Lehmann's bounds on three ³B₂ levels of Li₃⁷⁺ (isosceles triangle with apex angle 90°, R = 0.5 bohr)

Two electrons move in the continuum around fixed nuclei: Li(1) and Li(3) are each a distance R from Li(2), at an angle of 90°, where R = 0.5. In atomic units Ĥ = h₁ + h₂ + 1/r₁₂, with h = −∇²/2 − 3/r_Li(1) − 3/r_Li(2) − 3/r_Li(3). Energies omit the nuclear repulsion, 2·9/0.5 + 9/0.7071 ≈ 48.728. The point group is C2v, with Li(1) at (0, 0.35, −0.12), Li(2) at (0, 0, 0.24) and Li(3) at (0, −0.35, −0.12). In the sector ³B₂ (transforming like y), the levels are E₀ ≤ E₁ ≤ …, with each multiplet counted once. Enclose the lowest few together.

Energy bounds are rounded outwards (lower ones and ρ down, upper ones up), and certified gaps are rounded up. Heights above E₀ and their percentages come from the printed bounds.

The states of h below −1.89 are counted by the eigenvalues above 1 of its Birman–Schwinger kernel. Expanding that in 1950 Sturmians, with a bound on the rest, shows that eigenvalue number 31 is at most 0.956, so there are only 30: 13×a₁ + 7×b₂ + 7×b₁ + 3×a₂. Gaussian orbitals |i⟩ approximate those, and 4×a₁ + 2×b₂ + a₂ + 2×b₁ more allow for correlation. Bounds on their residuals prove h ≥ Σ eᵢ|i⟩⟨i| − 1.89(1 − P), where P projects on all 39. These are the main ones used below, with their radius about the centre of charge, their mean inverse distance from each kind of centre (which shows where they sit) and their e:

orbital | √⟨r²⟩ | ⟨1/r_Li(1)⟩ | ⟨1/r_Li(2)⟩ | e
1a₁ | 0.432 | 2.48 | 3.17 | −17.215
1b₂ | 0.617 | 2.54 | 1.78 | −11.042
2a₁ | 0.676 | 1.77 | 2.35 | −9.290
2b₂ | 1.3 | 1.07 | 1.05 | −4.767
3b₂ | 1.5 | 0.97 | 0.87 | −4.475
4b₂ | 2.4 | 0.59 | 0.58 | −2.631
5b₂ | 2.1 | 0.59 | 0.58 | −2.586
6b₂ | 2.1 | 0.56 | 0.56 | −2.524

Without repulsion a configuration has its bare energy, the sum of its e. A state with an electron outside P is only known to lie above −17.215 − 1.89 = −19.105, a ceiling on every bound from these orbitals. Bazley's projection restores part of the repulsion: by Cauchy–Schwarz, 1/r₁₂ is at least the operator that is (Q r₁₂ Q)⁻¹ on a set Q of configurations and 0 elsewhere, so that replacement lowers every level.

Alone in Q, a configuration is lifted by 1/⟨r₁₂⟩, which is less than its true ⟨1/r₁₂⟩, while the others stay at their bare energies. The lowest few are:

sector | configuration | bare | ⟨r₁₂⟩ | bare + 1/⟨r₁₂⟩ | ⟨1/r₁₂⟩
³B₂ | 1a₁ 1b₂ | −17.215 − 11.042 = −28.257 | 0.8029 | −27.01 | 1.43
³B₂ | 1a₁ 2b₂ | −17.215 − 4.767 = −21.982 | 1.223 | −21.16 | 0.977
³B₂ | 1a₁ 3b₂ | −17.215 − 4.475 = −21.690 | 1.437 | −20.99 | 0.837
³B₂ | 1b₂ 2a₁ | −11.042 − 9.290 = −20.332 | 0.8783 | −19.19 | 1.33
³B₂ | 1a₁ 4b₂ | −17.215 − 2.631 = −19.846 | 2.314 | −19.41 | 0.554
³B₂ | 1a₁ 5b₂ | −17.215 − 2.586 = −19.801 | 1.990 | −19.30 | 0.580
³B₂ | 1a₁ 6b₂ | −17.215 − 2.524 = −19.739 | 2.059 | −19.25 | 0.556

That projection supplies a ρ ≤ Eₙ. Take the lowest n Ritz functions ψ of K correlated Gaussians, with upper bounds λ and residuals r = (Ĥ − λ)ψ. If their matrix of (Ĥ − x)(Ĥ − ρ) has k negative eigenvalues, then at least k levels lie between x and ρ, so Eₙ₋ₖ > x. That is Lehmann's bound. Even with half its kinetic energy, h is certified to stay above −23. So with T the electrons' kinetic energy and any s > 0, Ĥ + c ≥ (T + s)/2 for c = 46 + s/2. Dividing the product by Ĥ + c gives a weighted bound, in which (ρ + c)μ takes the place of ‖r‖² when x is near λ, for a certified μ ≥ 2⟨r|(T + s)⁻¹|r⟩. For comparison, "one by one" estimates the gap from applying that to single functions from the top down, each taking as its ρ the better of the result for the level above and Bazley's bound on it.

³B₂ has 17·9 (a₁⊗b₂) + 9·4 (b₁⊗a₂) = 189 configurations. With Q made from the lowest orbitals:

orbitals | size of Q | E₀ ≥ | E₁ ≥ | E₂ ≥ | E₃ ≥
2 | 1 | −27.012 | −21.982 | −21.690 | −20.332
3 | 2 | −27.009 | −21.982 | −21.690 | −19.846
6 | 4 | −26.977 | −21.982 | −21.690 | −19.846
9 | 13 | −26.957 | −21.165 | −20.960 | −19.846
13 | 21 | −26.956 | −21.165 | −20.957 | −19.846
30 | 112 | −26.941 | −21.135 | −20.926 | −19.388
34 | 144 | −26.927 | −21.111 | −20.911 | −19.357
39 | 189 | −26.872 | −21.091 | −20.885 | −19.342

Take n = 3, ρ = −19.342, s = 10 and c = 51. In brackets is each Ritz value's gap to its weighted lower bound, with both rounded outwards:

K | λ₀ | λ₁ | λ₂ | seconds
12 | −26.666 (6.788) | −20.803 (7.398) | −20.365 (7.466) | 0.7
24 | −26.778 (0.492) | −20.949 (4.732) | −20.751 (2.292) | 1.7
48 | −26.822 (0.095) | −21.034 (1.121) | −20.831 (1.056) | 3.8
96 | −26.829 (0.019) | −21.057 (0.132) | −20.852 (0.145) | 11
192 | −26.8308 (0.0028) | −21.059 (0.022) | −20.855 (0.023) | 38
384 | −26.83106 (0.00043) | −21.0601 (0.0041) | −20.8555 (0.0045) | 160

At K = 384, the certified gaps compare with the estimates from the matrix's diagonal alone:

level | ‖r‖²/(ρ − λ) | unweighted gap | μ(ρ + c)/(ρ − λ) | weighted gap | one by one
E₀ | 2.58/7.48906 ≈ 0.34 | 0.35 | 9.94×10⁻⁵·31.658/7.48906 ≈ 0.00042 | 0.00043 | 0.00052
E₁ | 2.06/1.7181 ≈ 1.2 | 1.4 | 0.000216·31.658/1.7181 ≈ 0.0040 | 0.0041 | 0.033
E₂ | 1.93/1.5135 ≈ 1.3 | 1.2 | 0.000213·31.658/1.5135 ≈ 0.0045 | 0.0045 | 0.0045

level | leading configurations (uncertified) | best enclosure | height above E₀
E₀ | 1a₁ 1b₂ over 99% | [−26.83149, −26.83106] | —
E₁ | 1a₁ 2b₂ 87%, 1a₁ 3b₂ 11% | [−21.0642, −21.0601] | [5.76686, 5.77139] (±0.039%)
E₂ | 1a₁ 3b₂ 87%, 1a₁ 2b₂ 10% | [−20.8600, −20.8555] | [5.97106, 5.97599] (±0.041%)